12 to 63 fermions held together by a power-law potential

N identical fermions move in the three-dimensional continuum at zero total momentum, with H = Σpᵢ²/2m + Σv(rᵢⱼ) over all pairs and v(r) = r⁴. Units are ħ = m = 1. They have four spin states. Bound the bottom E of the spectrum when these hold 3 + 3 + 3 + 3, 4 + 4 + 4 + 4, 7 + 7 + 7 + 6 or 16 + 16 + 16 + 15 particles.

Bounds are rounded outwards (lower ones down, upper ones up), with each boson energy in the summary rounded up. Gaps come from the printed numbers.

Pairs. At zero total momentum H is the sum over pairs of ap² + v with a = 2/N (Hall–Post), so an even pair is above that operator's lowest even level, and an odd pair above its lowest odd one. Even pairs outnumber odd ones by at most Σ(column − row) over the Young diagram whose columns are the spin populations.
Stars. H is also half the sum, over each choice of a central particle, of the others moving independently around it in ap² + v with a = 1/(N − 1) (Lévy-Leblond). They must fill its levels by Pauli's rule. Let Fₙ be the sum of the lowest n states; labels such as 1p count the levels within a partial wave. A spin state with n particles then contributes [(N − n)Fₙ + nFₙ₋₁]/2.
Upper bounds come from determinants of oscillator orbitals, the lowest being exp(−r²/2s), filled in the order x, y, z, xx, xy, xz, yy, …. With Q quanta, their internal kinetic energy is (Q + (3/2)(N − 1))/2s, and their potential energy is a sum of Talmi integrals Iₖ, the means of v in the densities r²ᵏ exp(−r²/2s). As v is convex in r², any tangent α + λr² lies below it, and that solvable problem bounds E from the same side (envelope theory).

N = 3 + 3 + 3 + 3. At a = 1/6 the even and odd levels are at least 1.150 and 2.152. The diagram gives 6, so at least 30 of the 66 pairs are odd, and E ≥ 36 × 1.150 + 30 × 2.152 ≥ 105.9. At a = 1/11 the lowest states are at or above 0.768 (1s) and 1.437 (1p ×3), so E ≥ 18 F₃ + 6 F₂ = 18 × 3.642 + 6 × 2.205 ≥ 78.7. The determinant has Q = 8 and ⟨H⟩ = 12.25/s + 30I₀ + 24I₁ + 12I₂. At s = 0.144, I₀, I₁, … ≈ 0.3110, 0.7258, 1.306, so ⟨H⟩ ≈ 85.1 + 42.4 and E ≤ 127.5. The tangent at r = 0.863 has α ≈ −0.5547 and λ ≈ 1.490, so E ≥ 66α + 24.5√(24λ) ≥ 109.8.

N = 4 + 4 + 4 + 4. At a = 1/8 the even and odd levels are at least 0.949 and 1.777. The diagram gives 0, so at least 60 of the 120 pairs are odd, and E ≥ 60 × 0.949 + 60 × 1.777 ≥ 163.5. At a = 1/15 the lowest states are at or above 0.624 (1s) and 1.168 (1p ×3), so E ≥ 24 F₄ + 8 F₃ = 24 × 4.128 + 8 × 2.960 ≥ 122.7. The determinant has Q = 12 and ⟨H⟩ = 17.25/s + (93/2)I₀ + 51I₁ + (45/2)I₂. At s = 0.13, I₀, I₁, … ≈ 0.25350, 0.59150, 1.0647, so ⟨H⟩ ≈ 132.692 + 65.910 and E ≤ 198.7. The tangent at r = 0.831 has α ≈ −0.4769 and λ ≈ 1.381, so E ≥ 120α + 34.5√(32λ) ≥ 172.1.

N = 7 + 7 + 7 + 6. At a = 2/27 the even and odd levels are at least 0.670 and 1.253. The diagram gives −39, so at least 195 of the 351 pairs are odd, and E ≥ 156 × 0.670 + 195 × 1.253 ≥ 348.8. At a = 1/26 the lowest states are at or above 0.432 (1s), 0.809 (1p ×3) and 1.235 (1d ×5), so E ≥ 30 F₇ + 21 F₆ + 3 F₅ = 30 × 6.564 + 21 × 5.329 + 3 × 4.094 ≥ 321.1. The determinant has Q = 34 and ⟨H⟩ = 36.5/s + (1593/16)I₀ + (1139/8)I₁ + 37I₂ + (365/8)I₃ + (423/16)I₄. At s = 0.102, I₀, I₁, … ≈ 0.1560600, 0.3641400, 0.6554520, 1.029996, 1.487772, so ⟨H⟩ ≈ 357.843 + 177.960 and E ≤ 535.9. The tangent at r = 0.815 has α ≈ −0.44119 and λ ≈ 1.3284, so E ≥ 351α + 73√(54λ) ≥ 463.4.

N = 16 + 16 + 16 + 15. At a = 2/63 the even and odd levels are at least 0.3809 and 0.7126. The diagram gives −372, so on average at least 1162.5 of the 1953 pairs are odd, and E ≥ 790.5 × 0.3809 + 1162.5 × 0.7126 ≥ 1129. At a = 1/62 the lowest states are at or above 0.2425 (1s), 0.4537 (1p ×3), 0.6921 (1d ×5), 0.7433 (2s) and 0.9526 (1f ×7), so E ≥ 70.5 F₁₆ + 48 F₁₅ + 7.5 F₁₄ = 70.5 × 11.5230 + 48 × 10.5704 + 7.5 × 9.6178 ≥ 1391. The determinant has Q = 129 and ⟨H⟩ ≈ 111/s + (1.527×10⁵) s². At s = 0.0714, ⟨H⟩ ≈ 1555 + 778 and E ≤ 2333. The tangent at r = 0.767 has α ≈ −0.3461 and λ ≈ 1.177, so E ≥ 1953α + 222√(126λ) ≥ 2027.

Summary. The first bound puts every pair in the even level. The gap is between the best lower bound and the upper one, relative to the trial state's kinetic energy.
N | no Pauli rule | parity | stars | envelope | upper bound | gap
3 + 3 + 3 + 3 | 75.9 | 105.9 | 78.7 | 109.8 | 127.5 | 21% (envelope)
4 + 4 + 4 + 4 | 113.8 | 163.5 | 122.7 | 172.1 | 198.7 | 20% (envelope)
7 + 7 + 7 + 6 | 235.1 | 348.8 | 321.1 | 463.4 | 535.9 | 20% (envelope)
16 + 16 + 16 + 15 | 743 | 1129 | 1391 | 2027 | 2333 | 20% (envelope)
Subtracting the energy of a Gaussian state of as many bosons proves that antisymmetry costs at least 109.8 − 77.0 = 32.8 for N = 12, 172.1 − 115.5 = 56.6 for N = 16, 463.4 − 238.2 = 225.2 for N = 27 and 2027 − 754 = 1273 for N = 63.